Rotational levels of ²⁰⁵Tl⁸⁰Se up to J = 80

For the ²Σ⁺ state of ²⁰⁵Tl⁸⁰Se, with electron spin ignored, let ρ = r/(2.514 Å) > 0 be the scaled bond length and z = 1 − 1/ρ. At rotational quantum number J, in cm⁻¹,

H_J = 0.04639(−d²/dρ² + J(J + 1)/ρ²) + V, V = 209600z² − 354000z³ + 174000z⁴ − 1700000z⁵ + 21000000z⁶.

The constant B = 0.04639 belongs to the reduced mass 57.499 u. V was fitted to CCSD(T)/def2-TZVPP energies from 2.33 to 2.83 Å (rms error 0.6 cm⁻¹ about its unrounded minimum) and made to keep a single well outside that range; the rounded numbers define H_J.

Bound the lowest eigenvalue E(J) for J ≤ 80, and the rotational constant B₀ = 0.04639⟨1/ρ²⟩ of the J = 0 state. All claims are about this model, not about experiment.

Bounds, including the coefficients of linear ones, the range of B₀'s percentage change and any figure marked "at least", are rounded outwards (lower ones down, upper ones up). Gaps and percentages come from the printed numbers.

By Sturm's theorem V ≥ 163560z² for all z < 1. The right side is Kratzer's potential, 163560/ρ² − 327120/ρ + 163560. Its 1/ρ² term joins the centrifugal one, leaving a Coulomb problem at any J. With g = 163560/0.04639 = 3525759.86 and n = ½ + √(g + (J + ½)²),

E(J) ≥ 163560·(1 − g/n²).

At J = 0, n = 1878.200751 and E ≥ 87.0; at J = 80, n = 1879.925474 and E ≥ 386.8. The curve 163000z², also under V and with its own g = 3513688.29, gives a lower bound β on the next level when n is raised by 1.

Trial functions ρ^p exp(−bρ) have rational moments. For J = 0 take p = 2125.3 and b = 2123, so that (4250.6 − k)⟨zᵏ⁺¹⟩ = (4.6 − 2k)⟨zᵏ⟩ + k⟨zᵏ⁻¹⟩ and ⟨z⟩ = 0.00108, ⟨z²⟩ = 0.000235978, ⟨z³⟩ = 5.428×10⁻⁷, ⟨z⁴⟩ = 1.66×10⁻⁷, ⟨z⁵⟩ = 3.78×10⁻¹⁰ and ⟨z⁶⟩ = 1.96×10⁻¹⁰. The kinetic energy is 0.04639·2123²/4249.6 = 49.2013 and ⟨V⟩ = 49.4611 − 0.1921 + 0.0290 − 0.0006 + 0.0041. The sum ε, rounded up below, is an upper bound, and with the variance σ² Temple's lower bound is ε − σ²/(β − ε).

J | Kratzer's bound | p | b | ε | σ² | β | Temple's bound
0 | 87.0 | 2125.3 | 2123 | 98.503 | 10.1 | 260.5 | 98.440
20 | 106.5 | 2122.5 | 2120 | 117.948 | 10.1 | 280 | 117.885
40 | 163.0 | 2123.04 | 2120 | 174.410 | 10.0 | 336.4 | 174.347
60 | 256.5 | 2124 | 2120 | 267.830 | 9.96 | 429.7 | 267.767
80 | 386.8 | 2119.3 | 2114 | 398.106 | 9.97 | 559.9 | 398.044

At J = 80 the gap between the bounds, relative to the rotational energy 299.6, is 3.8% with Kratzer's curve (200 ms) and 0.021% with Temple's (70 ms, given β). Mixing in the powers ρ^(p−2) to ρ^(p+2) gives [398.088857, 398.088888], or 1.0×10⁻⁵% (5 ms, given β, p and b), and with ρ^(p−4) to ρ^(p+4) the gap is 3.3×10⁻⁷% (9 ms). Those nine functions give 98.485712 ≤ E(0) ≤ 98.485713, 117.930610 ≤ E(20) ≤ 117.930611, 174.392849 ≤ E(40) ≤ 174.392850, 267.812215 ≤ E(60) ≤ 267.812216 and 398.088883 ≤ E(80) ≤ 398.088884.

H_J is linear in λ = J(J + 1), so E is a minimum of linear functions and concave in λ. It lies above the chord from λ = 0 to 6480, and below the line given by the J = 0 trial function, whose ⟨1/ρ²⟩ is 4246²/(4250.6·4249.6). For all 81 values of J at once,

98.485 + 0.046235λ ≤ E(J) ≤ 98.503 + 0.0463006λ.

At J = 40 (λ = 1640) this reads 174.3104 ≤ E ≤ 174.435984. The chord loses 0.082 there, against 11 for Kratzer's curve.

B₀ is the slope at λ = 0, so it lies between the slopes of the chords on either side. The operator is just as well defined for the unphysical λ = ±¼. Thirteen functions give E ≥ 98.47413749662 at λ = −¼, E ≤ 98.48571291989 at 0 and E ≥ 98.49728834185 at ¼, so 0.0463016878 ≤ B₀ ≤ 0.0463016931. Zero-point motion thus changes the rotational constant of ²⁰⁵Tl⁸⁰Se by −0.1904% to −0.1903%. Dunham's first-order estimate, with ω = 2√(0.04639·209600) and a₁ = −354000/209600 − 2, is B + 3B²(1 + a₁)/ω = 0.046301974, too high by at least 2.8×10⁻⁷.

Concavity also makes the rigid rotor E(0) + B₀λ an upper bound. Its certified excess, beside the usual centrifugal estimate (0.04639²/209600)λ², is:

J | excess | estimate
20 | [0.0018098, 0.0018142] | 0.00181116
40 | [0.027629, 0.027641] | 0.0276150
60 | [0.137673, 0.137695] | 0.137537
80 | [0.431764, 0.431802] | 0.431129

At J = 80 the estimate is too low by at least 0.00063.

Gaps and ratios use the printed bounds unless stated. Intermediate decimals and uncertified values are each rounded from full precision.